A pentagon in the magnetic field B = 2.5

The vertices are (0, 0), (3, 0), (4, 1), (3, 3) and (0, 3). Bound the lowest eigenvalue λ₁ of the continuum (−i∇ − A)², with curl A = B and hard walls.

Bounds, including that on |A|, are rounded outwards (lower ones down, upper ones up). Percentages come from the printed bounds.

The flux is 2.5×10.5/2π = 4.18 quanta. Take A = B(−0.6y + 0.9, 0.4x − 0.6).

corner | A/B | squared
(0, 0) | (0.9, −0.6) | 1.17
(3, 0) | (0.9, 0.6) | 1.17
(4, 1) | (0.3, 1) | 1.09
(3, 3) | (−0.9, 0.6) | 1.17
(0, 3) | (−0.9, −0.6) | 1.17

So |A| ≤ 1.09B, and by the triangle inequality no √λₙ moves faster than 1.09 per unit of B. If the bound so carried for level n exceeds Ritz value n − 1, Lehmann–Goerisch restores tight lower bounds below n. Each step thus spends at least one level. At B = 0, where Lehmann–Goerisch starts the chain from Liu's bound on a higher level, 1.8759 ≤ λ₁ ≤ 1.8760. Each row carries one bound to the next field, checks it against the Ritz value below it, and encloses λ₁ there.

at the old B | new B | carried bound | Ritz | λ₁
λ₂₉ ≥ 41.88 | 0.04 | (√41.88 − 0.0436)² ≥ 41.31 | λ₂₈ ≤ 40.49 | 1.876 to 1.877
λ₂₈ ≥ 40.07 | 0.06 | (√40.07 − 0.0218)² ≥ 39.79 | λ₂₇ ≤ 38.99 | 1.876 to 1.877
λ₂₆ ≥ 37.84 | 0.14 | (√37.84 − 0.0872)² ≥ 36.77 | λ₂₅ ≤ 35.84 | 1.879 to 1.880
λ₂₄ ≥ 35.01 | 0.16 | (√35.01 − 0.0218)² ≥ 34.75 | λ₂₃ ≤ 33.63 | 1.880 to 1.881
λ₂₃ ≥ 33.35 | 0.24 | (√33.35 − 0.0872)² ≥ 32.35 | λ₂₂ ≤ 31.82 | 1.885 to 1.886
λ₂₁ ≥ 30.97 | 0.34 | (√30.97 − 0.109)² ≥ 29.76 | λ₂₀ ≤ 29.24 | 1.895 to 1.896
λ₂₀ ≥ 28.98 | 0.36 | (√28.98 − 0.0218)² ≥ 28.74 | λ₁₉ ≤ 28.36 | 1.897 to 1.898
λ₁₉ ≥ 28.19 | 0.42 | (√28.19 − 0.0654)² ≥ 27.49 | λ₁₈ ≤ 27.07 | 1.905 to 1.906
λ₁₈ ≥ 26.91 | 0.48 | (√26.91 − 0.0654)² ≥ 26.23 | λ₁₇ ≤ 25.91 | 1.914 to 1.915
λ₁₇ ≥ 25.75 | 0.52 | (√25.75 − 0.0436)² ≥ 25.30 | λ₁₆ ≤ 24.94 | 1.921 to 1.922
λ₁₆ ≥ 24.80 | 0.76 | (√24.80 − 0.2616)² ≥ 22.26 | λ₁₅ ≤ 21.98 | 1.972 to 1.973
λ₁₅ ≥ 21.90 | 0.82 | (√21.90 − 0.0654)² ≥ 21.29 | λ₁₄ ≤ 21.17 | 1.987 to 1.988
λ₁₄ ≥ 21.00 | 0.94 | (√21.00 − 0.1308)² ≥ 19.81 | λ₁₃ ≤ 19.67 | 2.022 to 2.023
λ₁₂ ≥ 19.07 | 1.02 | (√19.07 − 0.0872)² ≥ 18.31 | λ₁₁ ≤ 18.12 | 2.048 to 2.049
λ₁₁ ≥ 18.05 | 1.26 | (√18.05 − 0.2616)² ≥ 15.89 | λ₁₀ ≤ 15.75 | 2.136 to 2.137
λ₁₀ ≥ 15.72 | 1.46 | (√15.72 − 0.218)² ≥ 14.03 | λ₉ ≤ 13.93 | 2.223 to 2.224
λ₉ ≥ 13.85 | 1.56 | (√13.85 − 0.109)² ≥ 13.05 | λ₈ ≤ 12.91 | 2.271 to 2.272
λ₈ ≥ 12.89 | 1.64 | (√12.89 − 0.0872)² ≥ 12.27 | λ₇ ≤ 12.21 | 2.311 to 2.312
λ₇ ≥ 12.16 | 1.92 | (√12.16 − 0.3052)² ≥ 10.12 | λ₆ ≤ 10.04 | 2.465 to 2.466
λ₆ ≥ 10.00 | 2.14 | (√10.00 − 0.2398)² ≥ 8.540 | λ₅ ≤ 8.442 | 2.600 to 2.601
λ₅ ≥ 8.436 | 2.28 | (√8.436 − 0.1526)² ≥ 7.572 | λ₄ ≤ 7.478 | 2.691 to 2.692
λ₄ ≥ 7.464 | 2.5 | (√7.464 − 0.2398)² ≥ 6.211 | λ₃ ≤ 5.274 | 2.84331 to 2.84334

After 22 steps with 611 quintic functions (6.7 s), 2.84331 ≤ λ₁ ≤ 2.84334, a width of 0.0031% of the magnetic shift, which is about 2.84334 − 1.8759 = 0.96744. Also 3.741 ≤ λ₂ ≤ 3.742 and 5.272 ≤ λ₃ ≤ 5.274. The Landau bound λ₁ ≥ B reaches 88% of λ₁, and the diamagnetic bound, which is the field-free 1.8759, reaches 66%. Uncertified, the field-free state has the position covariance C ≈ [0.423, −0.013; −0.013, 0.288], so its shift B² det C/tr C ≈ 1.07 in the best linear gauge is 1.11 times the true one.